Deep tunnelling of CD₃ in ethyl azide

The CD₃ group of ethyl azide (SMILES CCN=[N+]=[N-]), with the dihedral C–C–N–N near 70°, turns about its C–C bond. In cm⁻¹, on 2π-periodic functions,

H = −2.81 d²/dφ² + V, V = 1284(1 − cos 3φ)/2 + 2(1 − cos 6φ)/2.

V was fitted to MP2/def2-TZVP energies along a relaxed scan, and F = 2.81 comes from the reduced moment of inertia; the rounded numbers define H.

The ground state, of energy E₀, has period 2π/3. The lowest level whose state gains a phase exp(2πi/3) over that angle lies higher by δ. Bound δ without subtracting two energies. All claims are about this model, not about experiment.

Bounds on E₀, δ and the integrals M and R are rounded outwards (lower ones down, upper ones up), but the tabulated q± and ψ± to the nearest. Ratios, percentages and bounds on δ come from the printed numbers.

Put θ = 3φ, let ψ be the ground state, and write M = ∫ψ² dθ and R = ∫ψ⁻² dθ over one period. Write the other state as fψ, with f(θ + 2π) = exp(2πi/3)f(θ). Then δ = min 25.29∫ψ²|f′|²/∫ψ²|f|². Over any period f changes by √3|f|, so by Cauchy–Schwarz 3|f|² ≤ R∫ψ²|f′|², and δ ≥ 75.87/(MR). Since 4·2 < 1284, V rises all the way from θ = 0 to π, and ψ falls. Now try f = 1 + (exp(2πi/3) − 1)t, with t(θ) = R⁻¹∫₀^θ ψ⁻². It has |f|² = 1 − 3t(1 − t), and ψ²t ≤ θ/R up to π, so ∫ψ²|f|² ≥ M − 3π²/R and δ ≤ 75.87/(MR − 3π²).

A rough E₀ is enough. With c = cos θ, exp(3.45c) has local energy 342.9858 − 554.7495c + 299.0142c² ≥ 85.6, which is Barta's lower bound. The state cos^14(θ/2) has ⟨c⟩ = 14/15 and energy 25.29·14²/108 + 1284/30 + 2·29/(15·16) ≈ 45.90 + 42.80 + 0.24. So 85.6 ≤ E₀ ≤ 89.

Start at the barrier top with ψ = 1, ψ′ = 0, and follow ψ″ = qψ, q = (V − E₀)/25.29, into the well. By Sturm's comparison a larger q makes ψ larger. On 6 steps of 30°, use q₊ = (max V − 85.6)/25.29 or q₋ = (min V − 89)/25.29, with values of ψ± at each step's end:

θ | V | q₋ | q₊ | ψ₋ | ψ₊
180° to 150° | 1284.0 to 1198.5 | 43.87 | 47.39 | 16.1 | 18.4
150° to 120° | 1198.5 to 964.5 | 34.62 | 44.01 | 371 | 604
120° to 90° | 964.5 to 644.0 | 21.95 | 34.75 | 4860 | 14100
90° to 60° | 644.0 to 322.5 | 9.233 | 22.08 | 30100 | 185000
60° to 30° | 322.5 to 86.5 | −0.09839 | 9.367 | 78200 | 1160000
30° to 0° | 86.5 to 0.0 | −3.519 | 0.03605 | held | 3050000

The first entries are cosh(6.623π/6) and cosh(6.884π/6). ψ₋ is held constant from the step on which it would turn down, since the true ψ keeps rising. Integrating exactly, M ≤ 2∫ψ₊² ≤ 5.37×10¹² and R ≤ 2∫ψ₋⁻² ≤ 0.302, which already proves δ ≥ 4.67×10⁻¹¹ cm⁻¹. The table refines the steps, and its starred rows use 88.741 ≤ E₀ ≤ 88.745, from 13 plane waves and a Schur complement.

steps | M | R | δ | upper/lower | time
6 | [9.96×10⁹, 5.37×10¹²] | [0.290, 0.302] | [4.67×10⁻¹¹, 2.63×10⁻⁸] | 560 | 1 ms
20 | [1.11×10¹¹, 7.62×10¹¹] | [0.2906, 0.2924] | [3.40×10⁻¹⁰, 2.36×10⁻⁹] | 6.9 | 2 ms
100 | [2.35×10¹¹, 3.72×10¹¹] | [0.29087, 0.29148] | [6.99×10⁻¹⁰, 1.11×10⁻⁹] | 1.59 | 7 ms
500 | [2.73×10¹¹, 3.22×10¹¹] | [0.29093, 0.29139] | [8.08×10⁻¹⁰, 9.56×10⁻¹⁰] | 1.18 | 40 ms
2500 | [2.81×10¹¹, 3.12×10¹¹] | [0.29094, 0.29138] | [8.34×10⁻¹⁰, 9.29×10⁻¹⁰] | 1.11 | 200 ms
2500* | [2.830×10¹¹, 2.873×10¹¹] | [0.2913310, 0.2913388] | [9.06×10⁻¹⁰, 9.21×10⁻¹⁰] | 1.017 | 200 ms
20000* | [2.8485×10¹¹, 2.8542×10¹¹] | [0.2913342, 0.2913357] | [9.124×10⁻¹⁰, 9.143×10⁻¹⁰] | 1.0021 | 1.5 s

At 2500 steps the rough E₀ accounts for 84% of ln(upper/lower). In the end E₀ is known to 0.004 cm⁻¹ and δ to 1.9×10⁻¹², or 0.21% of itself; subtraction would need both levels to 14 digits (uncertified, it gives 9.1331×10⁻¹⁰). Half a tunnelling period of the CD₃ group in ethyl azide is about 0.018 s. Mathieu's deep-well formula 151.74·√(2/π)·s^(3/4)·exp(−4√s), with s = 1284/25.29 ≈ 50.7711 and the term 2(1 − cos 6φ)/2 ignored, gives 9.64×10⁻¹⁰, or 1.06 times the lower bound.

Gaps and ratios use the printed bounds unless stated. Intermediate decimals and uncertified values are each rounded from full precision. The final bounds are the row with 20000 steps, and the worked staircase is the first row.